Hydrogen in a spherical cavity with a harmonic potential: Temple and Lehmann bounds

In atomic units, H = −½∇² − 1/r + 0.0002r² acts in the 3D continuum region r < 10, with ψ = 0 at r = 10. Enclose E, the lowest level with ℓ = 1. Levels are counted within that sector.

Bounds, including intermediate ones, are rounded outwards (lower ones down, upper ones up). Gaps and percentages come from the printed numbers.

If E < ρ ≤ E₂, the second level, then (H − E)(H − ρ) ≥ 0. That gives Temple's E ≥ ⟨H⟩ − variance/(ρ − ⟨H⟩) whenever ⟨H⟩ < ρ. The term 0.0002r² is at least 0. Removing the wall at r = 10 lowers every level, to the Coulomb level n = 1 + 2 = 3, so E₂ ≥ −1²/(2·3²) ≥ −0.05556. A share 0.65 of the kinetic energy holds −1/r above its level n = 2, −0.125/0.65. The other 0.35 sees the empty cavity, whose second level exceeds 0.2983, so E₂ ≥ 0.35·0.2983 − 0.125/0.65 ≥ −0.08791. The tangent 1/r ≤ 1/r² + 1/4 turns the empty cavity's Bessel order 3/2 into 1/2. That function's second positive zero exceeds 6.283, so E₂ ≥ 6.283²/200 − 1/4 ≥ −0.05262. Rounding down, take ρ = −0.06.

Put r = 10x and write the radial function as r f(x). On 0 < x < 1,
  Hf = [−x f″ − 4f′ − (20 − 4x³)f]/(200x).
The measure is x⁴ dx, and f needs f(1) = 0. The first four basis functions are
  f₁ = 1 − x,  Hf₁ = −(2/25)/x + 1/10 + (1/50)x² − (1/50)x³
  f₂ = x − x²,  Hf₂ = −(1/50)/x − 1/20 + (1/10)x + (1/50)x³ − (1/50)x⁴
  f₃ = x² − x³,  Hf₃ = −1/20 − (1/100)x + (1/10)x² + (1/50)x⁴ − (1/50)x⁵
  f₄ = x³ − x⁴,  Hf₄ = −(9/100)x + (1/25)x² + (1/10)x³ + (1/50)x⁵ − (1/50)x⁶
i, j | ⟨fᵢ, fⱼ⟩ | ⟨fᵢ, Hfⱼ⟩ | ⟨Hfᵢ, Hfⱼ⟩
1, 1 | 1/105 | −37/63000 | 4483/34650000
1, 2 | 1/168 | −29/126000 | 13889/138600000
2, 2 | 1/252 | −43/1386000 | 5891/60060000
1, 3 | 1/252 | −109/1386000 | 20411/225225000
2, 3 | 1/360 | 139/2772000 | 186443/1801800000
3, 3 | 1/495 | 37/360360 | 9683/81900000
1, 4 | 1/360 | −13/1386000 | 158701/1801800000
2, 4 | 1/495 | 199/2402400 | 66047/600600000
3, 4 | 1/660 | 4391/36036000 | 3151/24024000
4, 4 | 1/858 | 17/125125 | ≈1.49169327e-4

Alone, f₁ has ⟨H⟩ = −37/600 ≈ −0.061667 and variance 0.0097821. Subtracting 0.0097821/0.001667 ≈ 5.87 gives E ≥ −5.94.
The 2×2 secular equation 412500ε² − 19900ε − 6069 = 0 has roots −0.099549 and 0.14780 (rounded up), so E ≤ −0.099549. Lehmann's vector, which maximizes the Temple bound, is near
  f = 4f₁ − 3f₂ = 4 − 7x + 3x²,
  Hf = −(13/50)/x + 11/20 − (3/10)x + (2/25)x² − (7/50)x³ + (3/50)x⁴,
with ⟨H⟩ = −1151/12540 ≈ −0.0918 and variance 0.003685. Subtracting 0.003685/0.0318 ≈ 0.116 gives E ≥ −0.208.
The 3×3 secular equation ε³ − 0.473986ε² − 0.0323685ε + 0.00370981 ≈ 0 has roots −0.11186, 0.063491 and 0.52236 (rounded up), so E ≤ −0.11186. Lehmann's vector is near
  f = 8f₁ − 14f₂ + 7f₃ = 8 − 22x + 21x² − 7x³,
  Hf = −(9/25)/x + 23/20 − (147/100)x + (43/50)x² − (11/25)x³ + (21/50)x⁴ − (7/50)x⁵,
with ⟨H⟩ = −12878/119275 ≈ −0.10797 and variance 0.001940. Subtracting 0.001940/0.04797 ≈ 0.04044 gives E ≥ −0.1485.
The 4×4 secular equation ε⁴ − 1.39165ε³ + 0.277457ε² + 0.0305944ε − 0.00237539 ≈ 0 has roots −0.11428, 0.056539, 0.32775 and 1.1217 (rounded up), so E ≤ −0.11428. Lehmann's vector is near
  f = 18f₁ − 51f₂ + 54f₃ − 20f₄ = 18 − 69x + 105x² − 74x³ + 20x⁴,
  Hf = −(21/50)/x + 33/20 − (96/25)x + (124/25)x² − (169/50)x³ + (21/10)x⁴ − (37/25)x⁵ + (2/5)x⁶,
with ⟨H⟩ = −22429/197100 ≈ −0.11380 and variance 4.649e-4. Subtracting 4.649e-4/0.0538 ≈ 0.00864 gives E ≥ −0.12244.

More polynomials close the gap, which is given relative to Δ = E₂ − E ≈ 0.171:
functions | Ritz upper | Temple with Ritz's vector | Lehmann lower | gap/Δ | seconds
1 | 0.0 | −6.0 | −6.0 | 35 | 0.001
2 | −0.09 | −0.28 | −0.21 | 0.70 | 0.002
3 | −0.111 | −0.171 | −0.145 | 0.20 | 0.003
4 | −0.1142 | −0.1260 | −0.1217 | 0.044 | 0.004
6 | −0.114561 | −0.114640 | −0.114606 | 2.6e-4 | 0.008
8 | −0.114561709 | −0.114561833 | −0.114561769 | 3.5e-7 | 0.01
11 | −0.1145617097307 | −0.1145617097324 | −0.1145617097314 | 4.1e-12 | 0.02

The lower bound that each floor gives, with four functions (the last is min Hψ/ψ for a polynomial with one node):
floor | ρ | Lehmann
free atom | −0.05556 | −0.12112
shared kinetic energy | −0.08791 | −0.12965
inverse-square tangent | −0.05262 | −0.12079
local energy | 0.056 | −0.11549
At ρ = −0.06, raising the lower bound from −0.1217 to −0.1145617097314 closes 95.2% of the 4-function gap.

Local-energy bounds on the lowest level at four values of ℓ:
ℓ | lower | upper
0 | −0.49941 | −0.49940
1 | −0.11457 | −0.11456
2 | 0.00015 | 0.00016
3 | 0.09710 | 0.09711
So E lies above the lowest level of ℓ = 0, and below every level of ℓ = 2 and 3.